A Schur complement for atoms coupled to cavities on a wheel with seven spokes

The bonds ⟨ij⟩ are 1–2, 1–7, 1–8, 2–3, 2–8, 3–4, 3–8, 4–5, 4–8, 5–6, 5–8, 6–7, 6–8, 7–8. N bosonic excitations hop by −Σ t(bᵢ†bⱼ + bⱼ†bᵢ). On sites 1, 2, 3, 4, 5, 6 and 7 a two-level atom holds at most one, at energy δ, and elsewhere a cavity holds any number, at energy 0. Enclose the lowest eigenvalue E₀ for
  (a) N = 2; t = 2; δ = −3
  (b) N = 2; t = 1; δ = −8
  (c) N = 2; t = 2; δ = −1

Bounds, including intermediate ones, are rounded outwards (lower ones down, upper ones up). Percentages come from the rounded numbers as printed.

(a) Use the symmetric wavefunction ψ of the N positions, labelled by the sites' occupations. A hop from a site with n bosons then carries a factor n. No off-diagonal element is positive, so by Perron–Frobenius some ground state is nonnegative and has every symmetry. Up to the site permutations (1 2 3 4 5 6 7) and (1 2)(3 7)(4 6), the amplitudes (with their weights) are ψ₁ on 11000000 (14), ψ₂ on 10100000 (14), ψ₃ on 10010000 (14), ψ₄ on 10000001 (14), ψ₅ on 00000002 (1). The weight w counts the configurations that share an amplitude, times N!/Π nᵢ!. H is symmetric for the squared norm Σ wψ², and ⟨H⟩ = Σ wψ(Hψ)/Σ wψ². On the amplitudes, H acts as
  (Hψ)₁ = −6ψ₁ − 4ψ₂ − 4ψ₄
  (Hψ)₂ = −4ψ₁ − 6ψ₂ − 4ψ₃ − 4ψ₄
  (Hψ)₃ = −4ψ₂ − 10ψ₃ − 4ψ₄
  (Hψ)₄ = −4ψ₁ − 4ψ₂ − 4ψ₃ − 7ψ₄ − 2ψ₅
  (Hψ)₅ = −28ψ₄

Single out ψ₃, which has the lowest diagonal entry. Call its index a, and write Hₐₖ for the coefficient of ψₖ in (Hψ)ₐ. The block Q of the other amplitudes has no positive off-diagonal element. So for any positive vector u, it exceeds the diagonal matrix of the ratios dₖ = (Qu)ₖ/uₖ by a sum of squares. Eliminating those amplitudes then proves H ≥ E, if E is below every dₖ and Σₖ HₐₖHₖₐ/(dₖ − E) ≤ Hₐₐ − E. With u = (3, 4, 5, 8) the ratios are −18, −14, −79/5, −35/2, and E = −18.77 passes:
  16/(−14 + 18.77) + 16/(−79/5 + 18.77) ≤ 8.7416 ≤ −10 + 18.77 = 8.77.

For an upper bound, ψ = (5, 7, 7, 9, 13) has Hψ = (−94, −126, −134, −165, −252) and ⟨H⟩ = (−6580 − 12348 − 13132 − 20790 − 3276)/(350 + 686 + 686 + 1134 + 169) ≤ −18.5540. Second-order perturbation theory, Hₐₐ − Σₖ HₐₖHₖₐ/(Hₖₖ − Hₐₐ), gives −10 − 4 − 16/3 ≈ −19.333, provably too low.

Hence −18.77 ≤ E₀ ≤ −18.5540, a gap of 1.7% of the trial energy's depth below the best unsymmetrized configuration (at −6). Numerically (uncertified) E₀ ≈ −18.5668, so the lower bound has 94% of the slack.

(b) Now
  (Hψ)₁ = −16ψ₁ − 2ψ₂ − 2ψ₄
  (Hψ)₂ = −2ψ₁ − 16ψ₂ − 2ψ₃ − 2ψ₄
  (Hψ)₃ = −2ψ₂ − 18ψ₃ − 2ψ₄
  (Hψ)₄ = −2ψ₁ − 2ψ₂ − 2ψ₃ − 10ψ₄ − ψ₅
  (Hψ)₅ = −14ψ₄

Single out ψ₃. With u = (1, …, 1) the ratios are −20, −20, −15, −14, and E = −21.43 passes:
  4/(−20 + 21.43) + 4/(−15 + 21.43) ≤ 3.4193 ≤ −18 + 21.43 = 3.43.

With u = (6, 9, 5, 4) the ratios are −62/3, −166/9, −84/5, −35/2, and E = −20.75 passes:
  4/(−166/9 + 20.75) + 4/(−84/5 + 20.75) ≤ 2.7476 ≤ −18 + 20.75 = 2.75.

For an upper bound, ψ = (5, 7, 8, 4, 3) has Hψ = (−102, −146, −166, −83, −56) and ⟨H⟩ = (−7140 − 14308 − 18592 − 4648 − 168)/(350 + 686 + 896 + 224 + 9) ≤ −20.7187. Second-order perturbation theory gives −18 − 2 − 1/2 = −20.5, provably too high.

Hence −20.75 ≤ E₀ ≤ −20.7187, a gap of 0.66% of the trial energy's depth below the best unsymmetrized configuration (at −16). Numerically E₀ ≈ −20.7237, so the lower bound has 84% of the slack.

(c) Now
  (Hψ)₁ = −2ψ₁ − 4ψ₂ − 4ψ₄
  (Hψ)₂ = −4ψ₁ − 2ψ₂ − 4ψ₃ − 4ψ₄
  (Hψ)₃ = −4ψ₂ − 6ψ₃ − 4ψ₄
  (Hψ)₄ = −4ψ₁ − 4ψ₂ − 4ψ₃ − 5ψ₄ − 2ψ₅
  (Hψ)₅ = −28ψ₄

Single out ψ₃. With u = (3, 4, 6, 11) the ratios are −46/3, −11, −40/3, −168/11, and E = −15.81 passes:
  16/(−11 + 15.81) + 16/(−40/3 + 15.81) ≤ 9.7867 ≤ −6 + 15.81 = 9.81.

For an upper bound, ψ = (3, 4, 4, 6, 10) has Hψ = (−46, −60, −64, −94, −168) and ⟨H⟩ = (−1932 − 3360 − 3584 − 7896 − 1680)/(126 + 224 + 224 + 504 + 100) = −9226/589 ≤ −15.6638. Second-order perturbation theory gives −6 − 4 − 16 = −26, provably too low.

Hence −15.81 ≤ E₀ ≤ −15.6638, a gap of 1.1% of the trial energy's depth below the best unsymmetrized configuration (at −2). Numerically E₀ ≈ −15.6804, so the lower bound has 89% of the slack.